Boundary terms in a cluster bound for the infinite-U Hubbard model on a chain with triangles, four-rings and three sites per cell at n = 4/9

Spin-½ electrons move on an infinite one-dimensional lattice with sites A, B and C in each cell, and the operators c are projected so that no site is doubly occupied. Each cell's bonds, with the far end's cell offset in brackets, are of four types:
  α: A–B
  β: B–C, A–C(1)
  γ: A–B(1)
  δ: B–A(1)
Coordination numbers are 4 for A and B, and 2 for C.

  H = −Σ_bonds t T_ij,

with T_ij = Σ_σ (c†_iσ c_jσ + h.c.) and n_i = n_i↑ + n_i↓. Here t = 1. There are n = 4/9 electrons per site, or 4/3 per cell, and e is the ground-state energy per site.

Take the cluster A0 B0 A1 B1 C1 A2 B2 C2, with sites numbered 1 to 8 in that order. Sites are named by position, so B1 is site B of cell 1. Which equalities between the means of equivalent operators raise its lower bound on e most, once the weights of H's own terms are optimized?

Bounds are rounded outwards (lower ones down, upper ones up). Gaps and percentages come from the printed numbers.

Averaging a ground state over the lattice's symmetries keeps its energy and gives equivalent terms equal means. The equivalent sites are A ~ B. So if a cluster operator h has the same total coefficient, for each type of term, as one cell of H − μ Σ n_i, then 3e − (4/3)μ = ⟨h⟩, which is at least the lowest level λ of h over all sectors of particle number and Sᶻ. Each bound has its own best μ, and a cluster's means refer to a mixture of the lowest states of h with the right density. The cluster has the bonds α 12 34 67, β 15 38 45 78, γ 14 37, δ 23 46. Equal weights give
  h = −(1/3)(T_12 + T_34 + T_67) − 0.5(T_14 + T_15 + T_23 + T_37 + T_38 + T_45 + T_46 + T_78) − μ[(1/3)(n_1 + n_2 + n_3 + n_4 + n_6 + n_7) + 0.5(n_5 + n_8)],
and e ≥ −0.93230 at μ ≈ −0.24. The largest sector has 560 states. Some of the means that should agree are (uncertified)
  T_12 0.460, T_34 0.302;
  T_15 0.691, T_38 0.582;
  n_1 0.453, n_2 0.478, n_3 0.457.
The optimized weights, at μ = −0.18, round to
  h = −0.37(T_12 + T_67)/2 − 0.63 T_34 − 0.58(T_15 + T_78)/2 − 1.42(T_38 + T_45)/2 − (T_14 + T_37)/2 − (T_23 + T_46)/2 − 0.02(n_1 + n_7)/2 + 0.07(n_2 + n_6)/2 + 0.31(n_3 + n_4)/2 + 0.18(n_5 + n_8)/2.
With 0, 1, 2, … electrons the lowest levels are about 0.00, −1.38, −2.26, −2.507, −2.507, −2.36, −2.01, −1.04, 0.54. The proved minimum gives e ≥ [−2.50697 − 0.18 × 4/3]/3 ≥ −0.91566. A separate certificate, not shown, has less rounded coefficients, and its own minimum over all particle numbers gives −0.91559.

Upper bounds come from trial states. Uncorrelated sites, filled at random, have energy 0. A Fermi sea with one fixed spin direction on each site (a net spin of 0.22 per site) gives e ≤ −0.75517. Matrix-product states of bond dimension 16, 40 and 100 give e ≤ −0.83562, −0.84681 and −0.84864. A gap is the distance from a lower bound to −0.84864, relative to the energy 0.84864 gained over the uncorrelated sites.

If operators F and G are equivalent in the lattice, a multiple of F − G may be added to h, and the best one forces ⟨F⟩ = ⟨G⟩. Below, operators are averaged over the permutations generated by (1 7)(2 6)(3 4)(5 8). We write S_i for the spin at i and S_ij = ½ c†_i σ c_j + h.c. (σ being the Pauli matrices). For the five types of operator whose means disagree most, among simple ones on up to three orbitals, imposing just the most violated relation gives
  T_24 − T_13, with mean 0.041: e ≥ −0.91520;
  S_3·S_15 − S_2·S_45, with mean 0.033: e ≥ −0.91412;
  S_3·S_45 − S_2·S_15, with mean 0.030: e ≥ −0.91468;
  n_1 T_24 − n_3 T_47, with mean 0.026: e ≥ −0.91517;
  S_1·S_34 − S_3·S_67, with mean 0.024: e ≥ −0.91414.
Each step below makes such trials and keeps the best, reoptimizing all coefficients. An arrow is a translation, and ~ another symmetry.
step | F | G | their sites | ⟨F⟩, ⟨G⟩ before | both after | lower bound | its rise as a share of the starting gap
1 | S_3·S_15 | S_2·S_45 | A1 A0 C1 ~ B0 B1 C1 | −0.015, −0.048 | −0.025 | −0.91412 | 2.2%
2 | S_2·S_34 | S_3·S_12 | B0 A1 B1 ~ A1 A0 B0 | −0.041, −0.061 | −0.048 | −0.91323 | 1.3%
3 | S_1·S_34 | S_3·S_67 | A0 A1 B1 → A1 A2 B2 | −0.065, −0.085 | −0.076 | −0.91186 | 2.0%
4 | S_5·S_34 | S_5·S_12 | C1 A1 B1 ~ C1 A0 B0 | −0.042, −0.055 | −0.047 | −0.91134 | 0.8%
5 | n_1 T_35 | n_3 T_68 | A0 A1 C1 → A1 A2 C2 | 0.066, 0.046 | 0.053 | −0.91085 | 0.7%
6 | S_2·S_35 | S_3·S_25 | B0 A1 C1 ~ A1 B0 C1 | −0.030, −0.040 | −0.034 | −0.91045 | 0.6%
7 | n_3 T_24 | n_2 T_13 | A1 B0 B1 ~ B0 A0 A1 | 0.051, 0.038 | 0.047 | −0.91021 | 0.4%
8 | S_3·S_46 | S_1·S_23 | A1 B1 A2 → A0 B0 A1 | −0.029, −0.040 | −0.031 | −0.90996 | 0.4%
9 | S_3·S_8 | S_1·S_5 | A1 C2 → A0 C1 | −0.059, −0.066 | −0.062 | −0.90948 | 0.7%

At step 3 the largest mismatch, 0.047 between T_24 and T_13, would have gained 0.00066, against 0.00137 for the one kept.

Optimizing the weights of H's terms imposes 4 relations and gives −0.91559. Whole families add to that:
family | more relations | lower bound | share of that gap closed
+ S_k·S_ij | 14 | −0.90951 | 9.1%
+ n_k S_i·S_j | 14 | −0.91196 | 5.4%
+ S_i·S_j | 4 | −0.91367 | 2.9%
+ n_k T_ij | 14 | −0.91427 | 2.0%
+ n_i n_j | 4 | −0.91518 | 0.6%
+ T_ij | 2 | −0.91520 | 0.6%
+ n_k n_i n_j | 4 | −0.91527 | 0.5%
+ the families on up to two orbitals together | 10 | −0.91288 | 4.0%
+ the families on up to three orbitals together | 56 | −0.90702 | 13%
The single families' largest mismatches at the optimized weights are S_3·S_15 −0.015 against S_2·S_45 −0.048; n_2 S_3·S_5 0.005 against n_3 S_2·S_5 −0.005; S_3·S_5 −0.0004 against S_2·S_5 −0.021; n_1 T_24 0.071 against n_3 T_47 0.045; n_3 n_5 0.186 against n_2 n_5 0.181; T_24 0.228 against T_13 0.187; n_1 n_3 n_5 0.044 against n_2 n_4 n_5 0.039.
The last row took 2 s from a warm start, and the nine chosen relations reach 71% of its gain over their starting point.

The gap 0.05838 of the best bound splits among the terms of H by the difference of their uncertified means:
term | coefficient per site | mean in the bound | in the best trial state | part of the gap
T_ij on α bonds | −1/3 | 0.346 | 0.417 | −0.024
T_ij on β bonds | −2/3 | 0.637 | 0.618 | 0.013
T_ij on γ bonds | −1/3 | 0.548 | 0.508 | 0.013
T_ij on δ bonds | −1/3 | 0.554 | 0.385 | 0.056

Result: −0.90702 ≤ e ≤ −0.84864, a gap of 6.9%. The lower bound comes from adding the families on up to three orbitals together, by a separate certificate that is not shown. The best mean-field energy found, −0.75517, is too high by 0.09347 to 0.15185.